Lowest level of a decomino with repulsive and attractive walls

· A B ·
C D E F
G H I ·
J · · ·

In the union of these 10 unit squares, a particle has the energy ∫|∇ψ|² + ∮αψ², so that ∂ψ/∂n + αψ = 0 on the boundary. Here α = −2 along the right of B; and α = 1 on every other wall. Bound the lowest eigenvalue λ, in the continuum, and decide its sign. How does λ respond to a change of one wall?

Bounds are rounded outwards (lower ones down, upper ones up). Gaps come from the printed numbers.

A constant ψ gives λ ≤ (1×15 − 2×1)/10 = 13/10. Along a straight run of squares, the energy per unit probability is at least the lowest level of an interval with the same length and end coefficients.

direction | runs | length | α at the ends | level ≥
along x | AB | 2 | −2, 1 | −4.002
along x | CDEF | 4 | 1, 1 | 0.289
along x | GHI | 3 | 1, 1 | 0.434
along x | J | 1 | 1, 1 | 1.707
along y | ADH, BEI, CGJ | 3 | 1, 1 | 0.434
along y | F | 1 | 1, 1 | 1.707

No square's two runs are cheaper than A's, so slicing gives λ ≥ −3.568.

From above, try a piecewise bilinear ψ with these corner values:

 ·  1  3 19  ·
 0  2  5  9  1
 1  2  3  2  2
 0  1  1  1  ·
 0  0  ·  ·  ·

Summed over A to J, ∫|∇ψ|² = (52 + 840 + 16 + 34 + 160 + 214 + 12 + 16 + 16 + 4)/6 = 682/3 and ∫ψ² = (298 + 3300 + 64 + 340 + 886 + 532 + 42 + 118 + 118 + 4)/36 = 2851/18. The integral of ψ² is 613/3 where α = −2 and 577/3 where α = 1. So λ ≤ 198/2851 ≤ 0.06945.

Hersch's method gives each shared edge its own number p, and adds p∫ψ² over that edge to the energy on one side and −p∫ψ² on the other, which changes nothing in total. Each square then separates into intervals with these Robin coefficients at their ends (α at walls), and λ is at least the lowest square's level. The table gives each interval's two coefficients and its ground state, with rounded constants and coordinates measured within the square, and adds up the exact levels, each rounded down.

square | x ends: ground state | y ends: ground state | level ≥
A | (1, −1.6): cosh(1.63x + 0.71) | (0.2, 1): cos(0.990y − 0.20) | −2.656 + 0.979 = −1.677
B | (1.6, −2): cosh(2.01x + 1.1) | (2, 1): cos(1.51y − 0.92) | −4.033 + 2.278 = −1.755
C | (1, −1.7): cosh(1.73x + 0.66) | (0.6, 1): cos(1.18y − 0.47) | −2.989 + 1.383 = −1.606
D | (1.7, −1.5): sinh(1.49x + 1.4) | (1.5, −0.2): sin(0.829y + 0.50) | −2.221 + 0.687 = −1.534
E | (1.5, 1.8): cos(1.60x − 0.75) | (1.5, −2): cosh(2.01y + 0.96) | 2.554 − 4.042 = −1.488
F | (−1.8, 1): cosh(1.83(1−x) + 0.61) | (1, 1): cos(1.31y − 0.65) | −3.340 + 1.707 = −1.633
G | (1, −1.3): cosh(1.33x + 0.98) | (1.8, −0.6): sin(0.293y + 0.16) | −1.759 + 0.085 = −1.674
H | (1.3, −0.1): cos(0.868x − 0.98) | (1, −1.5): cosh(1.53y + 0.78) | 0.752 − 2.341 = −1.589
I | (0.1, 1): cos(0.929x − 0.11) | (1, −1.5): cosh(1.53y + 0.78) | 0.863 − 2.341 = −1.478
J | (1, 1): cos(1.31x − 0.65) | (1, −1.8): cosh(1.83y + 0.61) | 1.707 − 3.340 = −1.633

Hence λ ≥ −1.755, set by B. Subdividing tightens this. Each row below uses the optimal p on its grid for the lower bound, and Rayleigh–Ritz with piecewise biquadratic functions for the upper one. The best trial state's kinetic energy is 4.37. Graded parts grow as 1:3:5:… from both ends.

parts per side | numbers p | functions | lower | upper | gap/kinetic energy | time
1 | 12 | 57 | −1.722 | −1.229 | 11% | 5 ms
2 equal | 64 | 193 | −1.582 | −1.357 | 5.1% | 10 ms
4 graded | 288 | 705 | −1.467 | −1.406 | 1.4% | 70 ms
8 graded | 1216 | 2689 | −1.431 | −1.415 | 0.37% | 80 ms
16 graded | 4992 | 10497 | −1.4206 | −1.4164 | 0.096% | 0.4 s

The attraction pulls λ below zero, which row 1 above is the first to prove.

With a single wall changed, the same two methods give these enclosures of λ, for seven of the twelve walls.

wall | α | lower | upper
right of B | −2 → 0 | 0.9120 | 0.9124
top of AB | 1 → 0 | −2.545 | −2.539
bottom of F | 1 → 0 | −1.431 | −1.423
right of I | 1 → 0 | −1.427 | −1.419
right of J | 1 → 0 | −1.424 | −1.416
bottom of J | 1 → 0 | −1.424 | −1.416
top of F | 1 → 0 | −1.480 | −1.473